Second-order bounds on the number of promoted electrons in cis-diphosphene

cis-Diphosphene, HPPH, is a chain H–P–P–H with dihedral angle τ (0° is cis), with its middle bond along z, lying in the yz plane when planar. It has P–H = 1.43 Å, P–P = 2.05 Å, ∠HPP = 100° and τ = 0°. Ĥ is the Coulomb Hamiltonian of 10 electrons (22 more are frozen) in 9 orbitals: 5b₂² 6a₁² 6b₂² 7a₁² 2b₁² of Hartree–Fock (RHF) in cc-pVDZ, and the 4 virtual combinations closest to the STO-3G space. Its rounded integrals define a finite-basis problem, not the continuum one. Energies are in Eh, with totals counted from E(RHF) = −682.607 Eh. The Fock levels are 5b₂ −0.715 (70% on P), 6a₁ −0.546 (60% on P), 6b₂ −0.400 (72% on P), 7a₁ −0.394 (100% on P), 2b₁ −0.350 (100% on P), 2a₂ 0.104 (100% on P), 8a₁ 0.365 (52% on P), 7b₂ 0.373 (99% on P) and 8b₂ 0.484 (59% on P). Percentages are uncertified weights of orbitals on sets of like atoms and, below, of vectors in excitations i → a of the RHF determinant (only the largest are listed).

ψ is the lowest of 1402 ¹A₁ states (in C₂v), and A is the number of promoted electrons, the total occupation of the orbitals that RHF leaves empty. Operators are projected on these states. Enclose ⟨A⟩ in ψ with a width quadratic in the error of the trial states φ: the normalized Møller–Plesset wavefunctions through a given order. A sharp floor under the second level may be used. Bounds are rounded outwards. Widths are taken from the printed bounds; other table entries, intermediate steps and diagnostics use unrounded values.

As exceptions, shares of the width and ratios quoted in the text come from the printed numbers. The bound s on the sine of φ's angle to ψ is rounded up.

The one-electron matrix of A has the rounded eigenvalues 0 (×5), 1 (×4). Filling the unrounded ones from either end with 5 pairs gives A₋ = 0 ≤ A ≤ A₊ = 8. The second ¹A₁ level (63% 7a₁² → 2a₂²), rounded down, is β = 0.352. A verified Cholesky factorization of Ĥ − β plus a rank-one term proves that only ψ lies below it (this step needs the whole matrix, and is not timed below). Let E and a be the means in φ, r = (Ĥ − E)φ, σ = ‖r‖ and f = (A − a)φ. By Temple and Eckart, the sine of φ's angle to ψ is at most s = σ/√(σ² + (β − E)²).

For x ⊥ φ, subtracting [Ĥ, |x⟩⟨φ| − |φ⟩⟨x|] from A leaves ⟨A⟩ unchanged since ψ is an eigenstate (the hypervirial theorem). In φ, the mean becomes a′ = a − 2⟨r, x⟩ and the spread ρ = ‖f − Kx‖, where K is Ĥ − E projected off φ. Splitting ψ along and across φ then puts ⟨A⟩ between a′ ∓ 2sρ + s²(A∓ − a′ ∓ 2σ‖x‖), and solving Kx ≈ f removes the term linear in s.

Order 3 has E = −0.0732 and σ = 0.02011, so s = 0.02011/√(0.02011² + 0.4252²) ≈ 0.0473. It has a = 0.1408, ‖f‖ = 0.5206 and ⟨r, f⟩ = −0.00443. On f, K has mean 0.98114 and root mean square 1.0446, so the best multiple is x = (0.98114/1.0446²) f = 0.899 f, with ρ = 0.5206×√(1 − (0.98114/1.0446)²) ≈ 0.179. With x minimizing ρ among m vectors f, Kf, …:
m | ms | ρ | ‖x‖ | a′ | 2sρ | lower | upper
0 | – | 0.521 | 0 | 0.1408 | 0.0492 | 0.09 | 0.21
1 | 12 | 0.179 | 0.468 | 0.1488 | 0.0169 | 0.131 | 0.184
2 | 24 | 0.0947 | 0.585 | 0.1520 | 0.00895 | 0.142 | 0.179
4 | 43 | 0.0308 | 0.670 | 0.1531 | 0.00291 | 0.149 | 0.174
8 | 67 | 0.00222 | 0.689 | 0.1535 | 0.000210 | 0.152 | 0.172
16 | 95 | 1.80×10⁻⁵ | 0.689 | 0.1535 | 1.70×10⁻⁶ | 0.153 | 0.172

At m = 8 the bounds are 0.1535 − 0.000210 − 0.00223×(0.153 + 0.028) and 0.1535 + 0.000210 + 0.00223×(7.847 + 0.028). The two terms in ρ are then 2.1% of the width, against 82% at m = 0. The last x is 66% 2b₁² → 2a₂² and 5.7% RHF, and its largest contributions to a′ − a are 0.0034 (2b₁² → 2a₂²), 0.00092 (6a₁ 6b₂ → 8a₁ 8b₂) and 0.00066 (7a₁² 2b₁² → 2a₂² 7b₂²).

Diagonalization gives 0.154529, from which these errors are counted. Each row uses the first m within 15% of its best width, and the last column divides its width by 0.155, the distance from RHF's 0 to the uncertified true 0.155 (A₋ or A₊ marks a bound no better than that):
φ | dimension | σ | s | error of a | of the last a′ | width at m = 0 | m used | lower | upper | relative width
RHF | 1 | 0.280 | 0.624 | −0.15 | −0.15 | 3.2 | 0 | A₋ | 3.2 | 21
order 1 | 72 | 0.0990 | 0.232 | −0.077 | −0.022 | 0.68 | 4 | 0.10 | 0.58 | 3.1
order 2 | 734 | 0.0433 | 0.102 | −0.033 | −0.0046 | 0.29 | 8 | 0.147 | 0.232 | 0.55
order 3 | 1351 | 0.0201 | 0.0473 | −0.014 | −0.0010 | 0.12 | 8 | 0.152 | 0.172 | 0.13
order 4 | 1402 | 0.00954 | 0.0225 | −0.0058 | −0.00024 | 0.053 | 8 | 0.1541 | 0.1584 | 0.028
order 6 | 1402 | 0.00225 | 0.00528 | −0.0011 | −1.4×10⁻⁵ | 0.013 | 16 | 0.15450 | 0.15474 | 0.0015
order 8 | 1402 | 0.000546 | 0.00129 | −0.00021 | −8.4×10⁻⁷ | 0.0029 | 16 | 0.154527 | 0.154541 | 9.0×10⁻⁵

For RHF the commutator gains less than 15%. From order 1 to order 8, s falls 180-fold, the plain width 230-fold and the corrected one 34000-fold. Every other configuration has A ≥ 1, so the RHF determinant has a weight of at least 0.845459 in ψ. The largest changes of occupation from RHF are 6a₁ −0.023, 2b₁ −0.075, 2a₂ +0.082, 8a₁ +0.026 and 7b₂ +0.026 (uncertified).

Changing P–P from 2.05 Å, with new orbitals, order 8 gives:
P–P | RHF | range | s | m | ρ | a′ | lower | upper
1.80 Å | 0 | [0, 8] | 0.00085 | 16 | 7.3×10⁻⁶ | 0.1176834 | 0.1176832 | 0.1176890
2.40 Å | 0 | [0, 8] | 0.0038 | 16 | 7.3×10⁻⁵ | 0.23529 | 0.23528 | 0.23540
2.80 Å | 0 | [0, 8] | 0.012 | 16 | 0.00040 | 0.3713 | 0.3712 | 0.3724
3.30 Å | 0 | [0, 8] | 0.039 | 16 | 0.00096 | 0.596 | 0.595 | 0.608

So ⟨A⟩ rises at each step from 1.80 Å to 3.30 Å.